Testing second-order perturbation theory for a three-term power-law potential in two dimensions

(a) A particle in two dimensions has H = −∇² + V with V = r²/2 + 2r/3 − 2/r (ħ²/2m = 1). E₀ is its lowest energy. Let C be the energy through second order in P = r²/2 + 2r/3. First order is too high and the second-order term is negative, which suggests E₀ ≥ C. Prove or refute this.
(b) A particle in two dimensions has H = −∇² + V with V = r²/2 + 2r/3 − 6/r (ħ²/2m = 1). E₀ is its lowest energy with angular momentum ℓ = 1. The rest is as in (a).

Bounds are rounded outwards (lower ones down, upper ones up), and in the proof C is rounded towards E₀. Gaps and percentages come from the rounded numbers as printed.

(a) The ground state has no node, so work among radial states. Here ∇²ψ = ψ″ + ψ′/r, with weight r.

Without P the state is φ = e^(−2r), at energy −4. Averaging over the normalized φ², ⟨rⁿ⁺¹⟩/⟨rⁿ⟩ = (n + 2)/4, so ⟨r⟩ = 1/2, ⟨r²⟩ = 3/8, ⟨r³⟩ = 3/8, ⟨r⁴⟩ = 15/32 and ⟨r⁵⟩ = 45/64. Then the first order is ⟨r²/2 + 2r/3⟩ = 3/16 + 1/3 = 25/48. The correction gφ solves −∇²g + 4g′ = −r²/2 − 2r/3 + 25/48, and matching powers gives g = −r³/24 − 25r²/192. The second order is
  ⟨g(P − 25/48)⟩ = ⟨−r⁵/48 − 107r⁴/1152 − 25r³/384 + 625r²/9216⟩ = −15/1024 − 535/12288 − 25/1024 + 625/24576 = −1405/24576
so C = −4 + 25/48 − 1405/24576 < −3.5363.

Let E₁ be the next level in this sector. The Coulomb potential V₀ = −4/r has levels eₙ = −16/(2n + 1)². Since
  r(V − V₀ − 25/8) = r³/2 + 2r²/3 − 25r/8 + 2 = (r − 1)²(r/2 + 37/32) + (49/96)(r − 9/7)² ≥ 0
min–max gives E₁ ≥ −16/9 + 25/8 = 97/72 > 4/3. If E₁ ≥ ρ, then (H − E₀)(H − ρ) ≥ 0, so a state of mean energy η < ρ and variance σ² gives Temple's bounds η − σ²/(ρ − η) ≤ E₀ ≤ η.

For ψ = φ = e^(−2r), (H + 4)ψ = (r²/2 + 2r/3)φ. Averaging over the normalized φ², ⟨rⁿ⁺¹⟩/⟨rⁿ⟩ = (n + 2)/4, so ⟨r⟩ = 1/2, ⟨r²⟩ = 3/8, ⟨r³⟩ = 3/8 and ⟨r⁴⟩ = 15/32. Then
  (ψ, (H + 4)ψ) = ⟨r²/2 + 2r/3⟩ = 3/16 + 1/3 = 25/48
  ‖(H + 4)ψ‖² = ⟨r⁴/4 + 2r³/3 + 4r²/9⟩ = 15/128 + 1/4 + 1/6 = 205/384
so η = −4 + 25/48 = −167/48 and σ² = 205/384 − (25/48)² = 605/2304. Thus E₀ ≥ −167/48 − (605/2304)/(4/3 + 167/48) = −1781/504 > −3.5338. That exceeds C, so the claim is true here.

So −3.5338 ≤ E₀ ≤ −3.4791, a gap of 1.2% of the kinetic energy (4.57). Numerically (uncertified) E₀ ≈ −3.51907. On the same scale the lower bound misses it by 0.32%, and the upper by 0.87%. C ≈ −3.53634 lies below the numerical E₀ by 0.38% of that scale.

(b) Writing ψ = re^(iθ)f(r) makes f a radial function in 4 dimensions, with ∇²f = f″ + 3f′/r and weight r³.

Without P the state is φ = e^(−2r), at energy −4. Averaging over the normalized φ², ⟨rⁿ⁺¹⟩/⟨rⁿ⟩ = (n + 4)/4, so ⟨r⟩ = 1, ⟨r²⟩ = 5/4, ⟨r³⟩ = 15/8, ⟨r⁴⟩ = 105/32 and ⟨r⁵⟩ = 105/16. Then the first order is ⟨r²/2 + 2r/3⟩ = 5/8 + 2/3 = 31/24. The correction gφ solves −∇²g + 4g′ = −r²/2 − 2r/3 + 31/24, and matching powers gives g = −r³/24 − 31r²/192. The second order is
  ⟨g(P − 31/24)⟩ = ⟨−r⁵/48 − 125r⁴/1152 − 31r³/576 + 961r²/4608⟩ = −35/256 − 4375/12288 − 155/1536 + 4805/18432 = −12275/36864
so C = −4 + 31/24 − 12275/36864 < −3.041.

For real W(r), integrating ‖f′ + Wf‖² by parts gives H = A†A + U, with A = d/dr + W and U = V + div W − W², where div W = W′ + 3W/r (it is enough to treat f that vanish near r = 0). As A†A ≥ 0, E₀ ≥ inf U, and a number lies under U if the difference can be written with no negative term. With W = br + a, U = (1/2 − b²)r² + (2/3 − 2ab)r + 4b − a² + (3a − 6)/r, and inf U is largest near a = 2.00 and b = 0.336. For W = r/3 + 2,
  div W = 4/3 + 6/r and W² = r²/9 + 4r/3 + 4
  U = 7r²/18 − 2r/3 − 8/3
  U + 62/21 = 7r²/18 − 2r/3 + 2/7 = (7/18)(r − 6/7)² ≥ 0
so E₀ ≥ −62/21 > −2.953. That exceeds C, so the claim is true here.

Upper bound. The mean energy of any trial state is at least E₀. The state f = e^(−ar) has ⟨rⁿ⁺¹⟩/⟨rⁿ⟩ = (n + 4)/(2a), and kinetic energy a². So ⟨H⟩ = a² + 5/(2a²) + 4/(3a) − 4a, which has a minimum near a = 2.32, and a = 7/3 gives E₀ ≤ 49/9 + 45/98 + 4/7 − 28/3 = −2521/882 < −2.858.

A more flexible state does better. Take f = (1 + 3r/2)φ with φ = e^(−3r), so that f′/φ = −9r/2 − 3/2. Averaging over the normalized φ², ⟨rⁿ⁺¹⟩/⟨rⁿ⟩ = (n + 4)/6, so ⟨1/r⟩ = 2, ⟨r⟩ = 2/3, ⟨r²⟩ = 5/9, ⟨r³⟩ = 5/9 and ⟨r⁴⟩ = 35/54. Then
  norm = ⟨9r²/4 + 3r + 1⟩ = 5/4 + 2 + 1 = 17/4
  kinetic = ⟨81r²/4 + 27r/2 + 9/4⟩ = 45/4 + 9 + 9/4 = 45/2
  potential = ⟨9r⁴/8 + 3r³ + 5r²/2 − 77r/6 − 18 − 6/r⟩ = 35/48 + 5/3 + 25/18 − 77/9 − 18 − 12 = −1669/48
and E₀ ≤ (45/2 − 1669/48)/(17/4) = −589/204 < −2.887.

So −2.953 ≤ E₀ ≤ −2.887, a gap of 1.2% of the kinetic energy (5.31). Numerically (uncertified) E₀ ≈ −2.8921. On the same scale the lower bound misses it by 1.1%, and the upper bounds −2.858 and −2.887 by 0.64% and 0.096%. C ≈ −3.0413 lies below the numerical E₀ by 2.8% of that scale.